A correlation in the Ising antiferromagnet in a field on the bilayer honeycomb lattice

The infinite bilayer honeycomb lattice has sites A, B, C and D in each cell (x,y). The bonds are A–B, A–C, A–C(−1,0), A–C(0,−1), B–D, B–D(−1,0), B–D(0,−1), C–D and their translates, where a bare letter means cell 0. Each site has a spin + or −, and δᵢⱼ is 1 for equal spins and 0 otherwise, while uᵢ is 1 for + and 0 for −. The Boltzmann weight has a factor (3/5)^δᵢⱼ for each bond and 5^uᵢ for each site. Up to a shift of the energy's zero, that is H = −ΣJσᵢσⱼ − hΣσᵢ with βJ = −0.255 and βh = 0.805. Bound ⟨δᵢⱼ⟩ on sites A and B, averaged over the lattice's symmetries, in any periodic Gibbs state.

Bounds are rounded outwards (lower ones down, upper ones up), and the gaps between them come from the printed numbers.

Averaging over lattice symmetries keeps a state Gibbs. In a Gibbs state any finite set of free sites has Boltzmann probabilities given its boundary (the Dobrushin–Lanford–Ruelle equations), but the boundary's distribution is unknown. So any quantity's average lies between its least and greatest conditional mean, and terms that average to zero by symmetry may be added to it first. The tables give these conditional means, with one boundary state for each distinct row of means, and in each ⟨X⟩ is the wanted average.

Let site 0 = A be free, with the boundary 1 = B, 2 = C, 3 = C(−1,0), 4 = C(0,−1). Take X = δ₀₁, Y = u₀, V = (u₂ + u₃ + u₄)/3 and W = (u₁ + u₂ + u₃ + u₄)/4. By symmetry ⟨Y⟩ = ⟨V⟩ and ⟨Y⟩ = ⟨W⟩.
boundary | odds +:− | X | Y | V | W | X − (37/11)(Y − V) + (18/5)(Y − W) | X − (6/7)(Y − V) + (7/12)(Y − W)
++++ | 81:125 | 81/206 | 81/206 | 1 | 1 | 283/1133 | 0.559
+++− | 9:5 | 9/14 | 9/14 | 2/3 | 3/4 | 0.337 | 471/784
++−− | 5:1 | 5/6 | 5/6 | 1/3 | 1/2 | 0.352 | 0.599
+−−− | 125:9 | 125/134 | 125/134 | 0 | 1/4 | 0.253 | 0.532
−+++ | 9:5 | 5/14 | 9/14 | 1 | 3/4 | 1.173 | 471/784
−++− | 5:1 | 1/6 | 5/6 | 2/3 | 1/2 | 0.806 | 0.218
−+−− | 125:9 | 9/134 | 125/134 | 1/3 | 1/4 | 0.509 | −0.048
−−−− | 3125:81 | 81/3206 | 0.975 | 0 | 0 | 0.256 | −0.242
X − (37/11)(Y − V) + (18/5)(Y − W) is least at ++++, so ⟨X⟩ ≥ 283/1133. X − (6/7)(Y − V) + (7/12)(Y − W) is greatest at +++− and −+++, so ⟨X⟩ ≤ 471/784.

Let sites 0 = A and 1 = B be free, with the boundary 2 = C, 3 = C(−1,0), 4 = C(0,−1), 5 = D, 6 = D(−1,0), 7 = D(0,−1). Take X = δ₀₁, Y = (u₀ + u₁)/2, V = (u₂ + u₃ + u₄ + u₅ + u₆ + u₇)/6 and W = (δ₂₅ + δ₃₆ + δ₄₇)/3. By symmetry ⟨Y⟩ = ⟨V⟩ and ⟨X⟩ = ⟨W⟩.
boundary | odds ++:+−:−+:−− | X | Y | V | W | X − (4/13)(Y − V) + (1/6)(X − W) | X − (6/13)(Y − V) + (3/25)(X − W)
++++++ | 729:1125:1125:625 | 0.3757 | 0.5144 | 1 | 1 | 0.421 | 0.525
+++++− | 81:45:125:25 | 53/138 | 83/138 | 5/6 | 2/3 | 0.408 | 0.457
++++−− | 405:81:625:45 | 225/578 | 379/578 | 2/3 | 1/3 | 0.402 | 0.401
+++−−− | 10125:729:15625:405 | 0.39168 | 0.68078 | 1/2 | 0 | 0.4013 | 0.355
++−++− | 9:5:5:1 | 1/2 | 7/10 | 2/3 | 1 | 0.406 | 0.425
++−+−+ | 9:5:5:1 | 1/2 | 7/10 | 2/3 | 1/3 | 0.518 | 0.505
++−+−− | 225:45:125:9 | 117/202 | 155/202 | 1/2 | 2/3 | 0.482 | 0.445
++−−−+ | 225:45:125:9 | 117/202 | 155/202 | 1/2 | 0 | 0.593 | 0.525
++−−−− | 5625:405:3125:81 | 0.61780 | 0.80013 | 1/3 | 1/3 | 0.522 | 0.436
+−−+−− | 625:125:125:9 | 317/442 | 375/442 | 1/3 | 1 | 0.512 | 0.446
+−−−+− | 625:125:125:9 | 317/442 | 375/442 | 1/3 | 1/3 | 0.623 | 0.52553
+−−−−− | 15625:1125:3125:81 | 0.787 | 0.889 | 1/6 | 2/3 | 0.585 | 0.468
−−−−−− | 390625:28125:28125:729 | 0.8743 | 0.9355 | 0 | 1 | 0.566 | 0.427
X − (4/13)(Y − V) + (1/6)(X − W) is least at +++−−−, so ⟨X⟩ ≥ 0.4013. X − (6/13)(Y − V) + (3/25)(X − W) is greatest at +−−−+−, so ⟨X⟩ ≤ 0.5256.

Using every such identity gives a linear program for the boundary states' probabilities. Each row below adds one set of free sites, which replaces any that it contains. Gaps are relative to |⟨δᵢⱼ⟩ − 1/2|, the distance from random states, which is 0.0414 at the last row's midpoint.
region added | unknowns | ⟨δᵢⱼ⟩ ≥ | ⟨δᵢⱼ⟩ ≤ | gap | time
each single site | 8 | 0.252 | 0.601 | 843% | 0.01 s
A, B | 13 | 0.403 | 0.517 | 275% | <0.01 s
C(−1,0), A | 37 | 0.409 | 0.514 | 254% | 0.02 s
C(−1,0), A, B | 72 | 0.431 | 0.476 | 109% | 0.03 s
C(0,−1), A(1,−1), A | 216 | 0.431 | 0.474 | 104% | 0.1 s
C(−1,0), D(−1,0), A, B | 190 | 0.431 | 0.474 | 104% | 0.1 s
C(0,−1), D(0,−1), A(1,−1), A, B | 512 | 0.451 | 0.467 | 39% | 2 s
C(0,−1), D(0,−1), A(1,−1), B(1,−1), A, B | 288 | 0.451 | 0.467 | 39% | 0.6 s
A, B, C, D, A(1,0), A(0,1), B(0,1) | 1,056 | 0.451 | 0.466 | 36% | 14 s
C(0,−1), D(0,−1), A(1,−1), A, B, C, D, A(1,0) | 2,144 | 0.4544 | 0.4628 | 20% | 130 s

In row 7, the range is [0.380, 0.701] from one region and its own symmetries alone, [0.418, 0.497] with identities between single sites and [0.447, 0.469] with some of those between pairs. With the weight (3/5)^(δᵢⱼ) changed to w^(δᵢⱼ), row 7 gives [0.022, 0.202] at w = 1/4, [0.170, 0.327] at w = 2/5, [0.566, 0.568] at w = 3/4 and [0.620, 0.621] at w = 5/6.